Ground-state positivity for the XY model on a tree of six sites

Each site has a spin ½ with Pauli matrices X, Y, Z, and a string is a product of these. Without a trial state, bound ⟨O⟩ from below in every ground state, for
  (a) H = 4X₁X₂ + 2X₂X₃ + 2X₃X₄ + 2X₃X₅ + 4X₅X₆ + Y₁Y₂ + 4Y₂Y₃ + 2Y₃Y₄ + 4Y₃Y₅ + Y₅Y₆
    O = −X₅X₆
  (b) H = −2X₁X₂ − 3X₂X₃ − X₃X₄ − 3X₃X₅ − 2X₅X₆ − Y₁Y₂ − Y₂Y₃ − 3Y₃Y₄ − Y₃Y₅ − Y₅Y₆
    O = Y₂Y₃
  (c) H = 2X₁X₂ + X₂X₃ + 2X₃X₄ + X₃X₅ + X₅X₆ + 3Y₁Y₂ − Y₂Y₃ + 3Y₃Y₄ + 3Y₃Y₅ − Y₅Y₆
    O = −X₃X₅
  (d) H = −4X₁X₂ − 2X₂X₃ − 2X₃X₄ − 2X₃X₅ − 4X₅X₆ − 2Y₁Y₂ − 2Y₂Y₃ − Y₃Y₄ − 2Y₃Y₅ − 2Y₅Y₆
    O = X₂X₃

Lower bounds are rounded down. Percentages come from the rounded numbers as printed.

(a) No operator A can lower a ground state's energy E₀, so ⟨A†[H, A]⟩ = ⟨A†(H − E₀)A⟩ ≥ 0. Write Re for the Hermitian part. Squares have nonnegative means in any state. Take
  A₁ = 3Y₆ − 2iX₅Z₆
    [H, A₁] = 24iX₅Z₆ − 16Y₆ − 16Y₃Z₅Z₆
    Re(A₁†[H, A₁]) = −96 − 104X₅X₆ − 32Y₃Y₅
  A₂ = 4 + 5X₅X₆ + 4iY₃Z₅X₆
    A₂†A₂ = 57 + 40X₅X₆ + 40Y₃Y₅
Let W = 5Re(A₁†[H, A₁]) + 4A₂†A₂, and compare it with O term by term:
operator | coefficient in W | in 360·O
X₅X₆ | 5·(−104) + 4·40 = −360 | −360
Y₃Y₅ | 5·(−32) + 4·40 = 0 | 0
1 | 5·(−96) + 4·57 = −252 | 0
So 360·O = W + 252. As ⟨W⟩ ≥ 0, ⟨O⟩ ≥ 7/10 = 0.7.

Numerically (uncertified) the mean is 0.846, of which the bound proves 83%.

(b) Take
  A₁ = 6X₁X₂ − iX₁Z₂Y₃
    [H, A₁] = 4Y₂Y₃ − 2X₁Z₂Z₃X₄ − 6X₁Z₂Z₃X₅ + 12iX₁Z₂Y₃ − 2X₁X₂
    Re(A₁†[H, A₁]) = −24 + 4X₁X₂ + 2X₃X₄ + 6X₃X₅ + 74Y₂Y₃
Let W = 13Re(A₁†[H, A₁]):
operator | in W | in 962·O
Y₂Y₃ | 13·74 = 962 | 962
X₁X₂ | 13·4 = 52 | 0
X₃X₄ | 13·2 = 26 | 0
X₃X₅ | 13·6 = 78 | 0
1 | 13·(−24) = −312 | 0
So 962·O = W + 312 − 52X₁X₂ − 26X₃X₄ − 78X₃X₅. As ⟨W⟩ ≥ 0 and no string's mean exceeds 1 in size, ⟨O⟩ ≥ (312 − 52 − 26 − 78)/962 = 6/37 ≥ 0.1621.

Numerically the mean is 0.220, of which the bound proves 74%.

(c) Take
  A₁ = 6Y₅Y₆ − iX₃Z₅Y₆
    [H, A₁] = 12iX₃Z₅Y₆ − 2Y₅Y₆ + 2Y₂Z₃Z₅Y₆ − 6Z₃Y₄Z₅Y₆ − 2X₃X₅
    Re(A₁†[H, A₁]) = −24 − 74X₃X₅ + 2Y₂Y₃ − 6Y₃Y₄ + 2Y₅Y₆
Let W = 13Re(A₁†[H, A₁]):
operator | in W | in 962·O
X₃X₅ | 13·(−74) = −962 | −962
Y₂Y₃ | 13·2 = 26 | 0
Y₃Y₄ | 13·(−6) = −78 | 0
Y₅Y₆ | 13·2 = 26 | 0
1 | 13·(−24) = −312 | 0
So 962·O = W + 312 − 26Y₂Y₃ + 78Y₃Y₄ − 26Y₅Y₆. Thus ⟨O⟩ ≥ (312 − 26 − 78 − 26)/962 = 7/37 ≥ 0.1891.

Numerically the mean is 0.236, of which the bound proves 80%.

(d) Take
  A₁ = 3Y₁Y₂ + iY₁Z₂X₃
    [H, A₁] = −12iY₁Z₂X₃ − 4Y₁Y₂ + 4X₂X₃ − 2Y₁Z₂Z₃Y₄ − 4Y₁Z₂Z₃Y₅
    Re(A₁†[H, A₁]) = −24 + 40X₂X₃ + 4Y₁Y₂ + 2Y₃Y₄ + 4Y₃Y₅
  A₂ = 5Z₂ − 2iY₂X₃ + 2iY₁X₂ − Z₂Y₃Y₄ − 2Z₂Y₃Y₅
    A₂†A₂ = 38 − 20X₂X₃ − 20Y₁Y₂ − 10Y₃Y₄ − 20Y₃Y₅ + 4Y₁Y₂Y₃Y₄ + 8Y₁Y₂Y₃Y₅ + 4Y₄Y₅
Let W = 5Re(A₁†[H, A₁]) + A₂†A₂:
operator | in W | in 180·O
X₂X₃ | 5·40 − 20 = 180 | 180
Y₁Y₂ | 5·4 − 20 = 0 | 0
Y₃Y₄ | 5·2 − 10 = 0 | 0
Y₃Y₅ | 5·4 − 20 = 0 | 0
Y₁Y₂Y₃Y₄ | 4 | 0
Y₁Y₂Y₃Y₅ | 8 | 0
Y₄Y₅ | 4 | 0
1 | 5·(−24) + 38 = −82 | 0
So 180·O = W + 82 − 4Y₁Y₂Y₃Y₄ − 8Y₁Y₂Y₃Y₅ − 4Y₄Y₅. Thus ⟨O⟩ ≥ (82 − 4 − 8 − 4)/180 = 11/30 ≥ 0.3666.

Numerically the mean is 0.553, of which the bound proves 66%.